Boundary terms in a cluster bound for the extended Hubbard model on the frustrated diamond chain at n = 1

Spin-½ electrons move on an infinite one-dimensional lattice with sites A, B and C in each cell. Each cell's bonds, with the far end's cell offset in brackets, are of two types:
  α (sides): A–B, A–C, B–A(1), C–A(1), with t = 1, V = 1.5
  β (short diagonals): B–C, with t = 0.5, V = 0.75
Coordination numbers are 4 for A, and 3 for B and C.

  H = Σ_bonds [−t T_ij + V q_i q_j] + Σ_sites (U/2) q_i²,

with T_ij = Σ_σ (c†_iσ c_jσ + h.c.) and q_i = n_i − 1. Here U = 8. There is n = 1 electron per site, and e is the ground-state energy per site.

Take the cluster A0 B0 C0 A1 B1 C1, with sites numbered 1 to 6 in that order. Sites are named by position, so B1 is site B of cell 1. Which equalities between the means of equivalent operators raise its lower bound on e most, once the weights of H's own terms are optimized?

Bounds are rounded outwards (lower ones down, upper ones up). Gaps and percentages come from the printed numbers.

Averaging a ground state over the lattice's symmetries keeps its energy and gives equivalent terms equal means. The equivalent sites are B ~ C. So if a cluster operator h has the same total coefficient, for each type of term, as one cell of H − μ Σ q_i, then 3e = ⟨h⟩, which is at least the lowest level λ of h over all sectors of particle number and Sᶻ. Each bound has its own best μ, and a cluster's means refer to a mixture of the lowest states of h with the right density. The cluster has the bonds α 12 13 24 34 45 46, β 23 56. Equal weights give
  h = −(2/3)(T_12 + T_13 + T_24 + T_34 + T_45 + T_46) − 0.25(T_23 + T_56) + 2(q_1² + q_2² + q_3² + q_4² + q_5² + q_6²) + (q_1 q_2 + q_1 q_3 + q_2 q_4 + q_3 q_4 + q_4 q_5 + q_4 q_6) + 0.375(q_2 q_3 + q_5 q_6) − μ[0.5(q_1 + q_2 + q_3 + q_4 + q_5 + q_6)],
and e ≥ −0.6129 at μ ≈ 0.00. The largest sector has 400 states. Some of the means that should agree are (uncertified)
  q_1² 0.159, q_4² 0.226;
  q_2² 0.124, q_5² 0.088;
  T_12 0.876, T_24 0.545, T_45 0.875;
  q_1 q_2 −0.074, q_2 q_4 −0.040, q_4 q_5 −0.075.
The optimized weights, at μ = −0.29, round to
  h = −1.05(T_12 + T_13)/2 − 1.85(T_24 + T_34)/2 − 1.1(T_45 + T_46)/2 − 0.48 T_23 − 0.02 T_56 − 0.24 q_1² + 4.24 q_4² + 6.95(q_2² + q_3²)/2 + 1.05(q_5² + q_6²)/2 − 0.38(q_1 q_2 + q_1 q_3)/2 + 4.19(q_2 q_4 + q_3 q_4)/2 + 2.19(q_4 q_5 + q_4 q_6)/2 + 1.68 q_2 q_3 − 0.93 q_5 q_6 + 0.01 q_1 + 0.28 q_4 + 0.51(q_2 + q_3)/2 + 0.07(q_5 + q_6)/2.
With 0, 1, 2, … electrons the lowest levels are about 17.88, 7.00, 0.86, −1.34, −1.31, −1.500, −1.494, −1.494, −1.29, −1.30, 2.38, 8.28, 19.62. The proved minimum gives e ≥ −1.5000/3 = −0.5000. A separate certificate, not shown, has less rounded coefficients, and its own minimum over all particle numbers gives −0.4979.

Upper bounds come from trial states. Uncorrelated sites, filled at random so as to minimize just the on-site terms, have energy 0. A Hartree–Fock state (local spins up to 0.46, a net spin of 0.17 per site) gives e ≤ −0.3807. Matrix-product states of bond dimension 16, 40 and 100 give e ≤ −0.4353, −0.4357 and −0.4358, the last with Sᶻ = 1/2 per cell. A gap is the distance from a lower bound to −0.4358, relative to the energy 0.4358 gained over the uncorrelated sites.

If operators F and G are equivalent in the lattice, a multiple of F − G may be added to h, and the best one forces ⟨F⟩ = ⟨G⟩. Below, operators are averaged over the permutations generated by (2 3)(5 6). We write S_i for the spin at i, X_ij = Σ_σ (c†_iσ c_jσ + h.c.)(n_i,−σ − ½), Y_ij = Σ_σ (c†_iσ c_jσ + h.c.)(n_i,−σ − n_j,−σ)² and S_ij = ½ c†_i σ c_j + h.c. (σ being the Pauli matrices). For the five types of operator whose means disagree most, among simple ones on up to three orbitals, imposing just the most violated relation gives
  S_1·S_23 − S_4·S_56, with mean 0.134: e ≥ −0.4883;
  S_4·S_5 − S_1·S_2, with mean 0.091: e ≥ −0.4865;
  Y_12 − Y_45, with mean 0.053: e ≥ −0.4873;
  S_2·S_56 − S_5·S_23, with mean 0.034: e ≥ −0.4928;
  X_41 − X_14, with mean 0.029: e ≥ −0.4945.
Each step below makes such trials and keeps the best, reoptimizing all coefficients. An arrow is a translation, and ~ another symmetry.
step | F | G | their sites | ⟨F⟩, ⟨G⟩ before | both after | lower bound | its rise as a share of the starting gap
1 | S_4·S_5 | S_1·S_2 | A1 B1 → A0 B0 | −0.262, −0.353 | −0.284 | −0.4865 | 18%
2 | Y_12 | Y_45 | A0 B0 → A1 B1 | 0.586, 0.562 | 0.580 | −0.4848 | 2.7%
3 | q_5² S_4·S_6 | q_2² S_1·S_3 | B1 A1 C1 → B0 A0 C0 | −0.005, −0.009 | −0.008 | −0.4844 | 0.6%
4 | S_1·S_23 | S_4·S_56 | A0 B0 C0 → A1 B1 C1 | −0.049, −0.055 | −0.050 | −0.4843 | 0.2%

Optimizing the weights of H's terms imposes 10 relations and gives −0.4979. Whole families, with P_ij = c†_i↑ c†_i↓ c_j↓ c_j↑ + h.c. and R_kij = c†_k↑ c†_k↓ (c_i↓ c_j↑ + c_j↓ c_i↑) + h.c., add to that:
family | more relations | lower bound | share of that gap closed
+ S_i·S_j | 3 | −0.4863 | 19%
+ S_k·S_ij | 10 | −0.4868 | 18%
+ Y_ij | 3 | −0.4873 | 17%
+ q_k² S_i·S_j | 10 | −0.4880 | 16%
+ X_ij | 8 | −0.4928 | 8.2%
+ q_k² T_ij | 10 | −0.4951 | 4.5%
+ q_i² q_j² | 3 | −0.4955 | 3.9%
+ R_kij | 10 | −0.4970 | 1.4%
+ q_k T_ij | 10 | −0.4970 | 1.4%
+ q_k S_i·S_j | 10 | −0.4977 | 0.3%
+ P_ij | 3 | −0.4978 | 0.2%
+ the families on up to two orbitals together | 28 | −0.4846 | 21%
+ the families on up to three orbitals together | 91 | −0.4842 | 22%
The first eight families' largest mismatches at the optimized weights are S_4·S_5 −0.262 against S_1·S_2 −0.353; S_1·S_23 0.022 against S_4·S_56 −0.112; Y_12 0.623 against Y_45 0.570; q_5² S_4·S_6 0.002 against q_2² S_1·S_3 −0.020; X_41 0.016 against X_14 −0.013; q_5² T_46 0.040 against q_2² T_13 0.029; q_1² q_2² 0.054 against q_4² q_5² 0.051; R_235 −0.006 against R_526 −0.011.
The families q_i q_j² and q_k q_i q_j, with eleven relations in all, gain next to nothing alone and have no row. The last row took 1 s from a warm start, and the four chosen relations reach 99.3% of its gain over their starting point.

The gap 0.0484 of the best bound splits among the terms of H by the difference of their uncertified means:
term | coefficient per site | mean in the bound | in the best trial state | part of the gap
q_i² on A | 4/3 | 0.1831 | 0.1469 | −0.048
q_i² on B and C | 8/3 | 0.1004 | 0.0795 | −0.056
T_ij on α bonds | −4/3 | 0.6714 | 0.5761 | 0.127
q_i q_j on α bonds | 2 | −0.0473 | −0.0357 | 0.023
T_ij on β bonds | −1/6 | 0.0261 | 0.0186 | 0.001
q_i q_j on β bonds | 0.25 | −0.0070 | −0.0039 | 0.001

Result: −0.4842 ≤ e ≤ −0.4358, a gap of 11%. The lower bound comes from adding the families on up to three orbitals together, by a separate certificate that is not shown. The best mean-field energy found, −0.3807, is too high by 0.0551 to 0.1035.